Saturation field of competing exchange on the triangular kagome lattice with centred dodecagons, J = (1, 0.4, 1, −1)

Spins 1/2 sit on the infinite triangular kagome lattice with centred dodecagons. Its 2D cell has ten sites (A, B1 to B3, C1 to C6), and C4(−1,1) is C4 shifted by (−1,1) cells. Each cell's 30 bonds form four symmetry classes:
class 1, J₁ = 1: B1–C1, B1–C2, B1–C3, B1–C4, B2–C1, B2–C4(−1,1), B2–C5, B2–C6(−1,1), B3–C2(0,−1), B3–C3, B3–C5(0,−1), B3–C6 (making a connected net)
class 2, J₂ = 0.4: C1–C2, C1–C5, C2–C5, C3–C4, C3–C6, C4–C6 (making triangles)
class 3, J₃ = 1: A–B1, A–B1(−1,0), A–B2, A–B2(0,−1), A–B3, A–B3(−1,1) (spokes, making a connected net)
class 4, J₄ = −1: A–C1, A–C2(−1,0), A–C3, A–C4(−1,0), A–C5(0,−1), A–C6(−1,1) (spokes, making six-arm stars)
H = Σ J Sᵢ·Sⱼ − h Σ Sᶻᵢ counts each bond once, with ħ = 1. Bound h*, the least h at which the fully polarized state is a ground state.

Bounds are rounded outwards (lower ones down, upper ones up). Gaps come from the printed bounds.

Let p₁, p₂, p₃, p₄ average the singlet projector Π = 1/4 − S·S by class, and n average ν = 1/2 − Sᶻ. A cell's energy exceeds the polarized state's by −12p₁ − 2.4 p₂ − 6p₃ + 6p₄ + 10hn. Since 0 ≤ Πᵢⱼ ≤ νᵢ + νⱼ, and the antiferromagnetic couplings sum to 6 at A, 6 at B1 and 2.8 at C1, h* ≤ 6.

Give a magnon, or one flipped spin, the amplitudes u = −5, 6, 6, 6, −2, −2, −2, −2, −2, −2 on A, B1, B2, B3, C1, C2, C3, C4, C5, C6 in every cell. A bond's Π is then (Δu)²/2, and by class Σ(Δu)² is 12 × 8² = 768, 0, 6 × 11² = 726 and 6 × 3² = 54. So h* ≥ (768 + 726 − 54)/(2 × 157) = 720/157 > 4.585.

This optimized state lies below the polarized one for h under its entry, by interval arithmetic.
state | h* ≥
one magnon, with Bloch phases (0°, 0°) per cell | 4.589
A search for compact bound states of two, three or four magnons found none that beats one magnon.

Spread the coefficients of −12p₁ − 2.4 p₂ − 6p₃ + 6p₄ + 10hn over a cluster to make an operator W, perhaps with added terms whose weights cancel over equivalent places. If W ≥ 0, then summing its symmetry copies shows that no state lies below the polarized one, so h* ≤ h. Here is one of 12 clusters tried with tuned weights, the best trade-off of bound and simplicity in its size range:
I, a triangle with two of its seven neighbours: B1, C1, C2, A, A(1,0)
The table has the best h at which a search by Newton's method certified each, to 0.001, with the number of free weights in brackets.
cluster | sites | equal weights | tuned weights | added pair terms | added three-site terms | gap relative to 4.589 | seconds
I | 5 | 4.590 | none free | none free | none free | 0.022% | 0.1

At h = 4.59, number the sites of I from 1 to 5 and share out these weights evenly:
Π, class 1, total −12: −12 over 1–2, 1–3
Π, class 2, total −2.4: −2.4 over 2–3
Π, class 3, total −6: −6 over 1–4, 1–5
Π, class 4, total 6: 6 over 2–4, 3–5
ν, A sites, total 4.59: 4.59 over 4, 5
ν, B sites, total 13.77: 13.77 over 1
ν, C sites, total 27.54: 27.54 over 2, 3
With 1 to 5 flipped spins, W's lowest levels are 0.00088, 2.7, 9.6, 21, 46. Interval Cholesky factorization proves W ≥ 0.00087 outside the polarized state, where it vanishes, so h* ≤ 4.59.

So 4.589 ≤ h* ≤ 4.590. The two sides are only 0.001 apart.